Closed-form bounds for a C₁₄H₁₄ hydrocarbon with one hexagon in the Hubbard model

The molecule is C₁₄H₁₄, with the SMILES C=CC(=C)c1ccccc1C(=C)C=C. Its 14 carbons, numbered in that order, have one π orbital each, and the 14 bonds are 1–2–3–4, 5–6–…–12, 13–14, 3–5, 5–10 and 11–13. The Hamiltonian is H = −t Σ hᵢⱼ + U Σ nᵢ↑nᵢ↓, where hᵢⱼ = Σσ (c†ᵢσ cⱼσ + h.c.) hops along a bond. Here t = 1 and U = 8, so energies are in units of t.

We bracket E₀, the lowest energy of this finite lattice model with 14 π electrons, from the bond graph and its spectrum. Working figures are rounded, while bounds come from interval arithmetic.

Bounds are rounded outwards (lower ones down, upper ones up), and working figures to the nearest. Gaps and percentages come from the printed bounds.

The graph is bipartite, with the seven atoms 1, 3, 6, 8, 10, 12 and 13 on one sublattice and seven on the other, so by Lieb's theorem the ground state has spin 0. Its adjacency matrix A has no zero eigenvalues, and the eigenvalues are ±x, where y = x² solves y⁷ − 14y⁶ + 73y⁵ − 181y⁴ + 226y³ − 141y² + 40y − 4 = 0. So x = 2.34292, 1.81361, 1.61803, 1 (twice), 0.61803 and 0.47068. Dropping the repulsion gives E₀ ≥ −2Σx ≥ −17.727.

At half filling the repulsion equals 4Σ(nᵢ − 1)². Shared equally among each atom's bonds, it leaves 14 dimers, whose lowest states are singlets at w/2 − √(w²/4 + 4), with w the mean of 8/degree over the two ends.

degrees | bonds | w | energy ≥
1 and 2 | 2 | 6 | −0.6056
1 and 3 | 2 | 16/3 | −0.6667
2 and 2 | 3 | 4 | −0.8285
2 and 3 | 4 | 10/3 | −0.9368
3 and 3 | 3 | 8/3 | −1.0704

These add up to −11.9885. Give each atom all of its repulsion and half of each hop. Its d neighbours act as one orbital with hopping √d/2, so that star's lowest energy is 2 − √(4 + d). With four of degree 1, six of degree 2 and four of degree 3, E₀ ≥ −4×0.2361 − 6×0.4495 − 4×0.6458 = −6.2246.

Langer and Mattis's bound splits H − 28 by spin, into two copies of Tσ + 2Σsᵢ(nᵢσ − ½), where Tσ is one spin's hopping and sᵢ = 2nᵢ,−σ − 1 = ±1 is conserved. With s the diagonal matrix of those signs, each is at least −½tr√(A² + 4 − 2(As + sA)). Changing sign on one sublattice reverses only the last term, so by concavity it can be dropped:
E₀ ≥ 28 − tr√(A² + 4) ≈ 28 − 2(3.0805 + 2.6998 + 2.5726 + 2×2.2361 + 2.0933 + 2.0546) = −5.9460, and the certified bound is E₀ ≥ −5.946.

For upper bounds, let the two spins fill the negative levels of −A with opposite staggered potentials ±Δ. At Δ = 3.8, with ω = √(x² + Δ²), each eigenvalue ±x contributes −x²/ω to the hopping energy and Δ/ω to the total staggered moment.

x | eigenvalues | ω | x²/ω | Δ/ω
2.34292 | 2 | 4.46422 | 1.22962 | 0.85121
1.81361 | 2 | 4.21060 | 0.78117 | 0.90248
1.61803 | 2 | 4.13014 | 0.63388 | 0.92007
1.00000 | 4 | 3.92938 | 0.25449 | 0.96707
0.61803 | 2 | 3.84993 | 0.09921 | 0.98703
0.47068 | 2 | 3.82904 | 0.05786 | 0.99242

The hopping energy is −6.62144, and the moment per atom is m = 0.941050. Each atom's double occupancy is (1 − mᵢ²)/4, and uneven moments only lower the total, so this spin-density wave's repulsion is at most 28(1 − m²) ≈ 3.20390, and E₀ ≤ −3.417. A self-consistent unrestricted determinant reaches −3.431, with |n↑ − n↓| = 0.97 (1, 4, 12, 14), 0.94 (2, 6, 7, 8, 9, 13) and 0.91 (3, 5, 10, 11) on the atoms in brackets.

A product of singlets puts the six-electron ground state on the hexagon {5, 6, 7, 8, 9, 10} (at most −2.0481) and the two-electron one on 1–2, 3–4, 11–12 and 13–14 (4 − √20 = −0.4721 each). The other four bonds average to zero, so E₀ ≤ −3.936.

With the product of singlets, −5.946 ≤ E₀ ≤ −3.936, a gap of 51% of that state's binding energy from separate atoms. The ground state is also a trial state at any other U′, with energy E₀ + (U′ − 8)D, where D = Σ⟨nᵢ↑nᵢ↓⟩. Langer and Mattis's bound is −9.903 at U′ = 3.5 and −2.476 at U′ = 22, so (−2.476 + 3.936)/14 ≤ D ≤ (−3.936 + 9.903)/4.5. The mean double occupancy D/14 therefore lies between 0.007 and 0.095.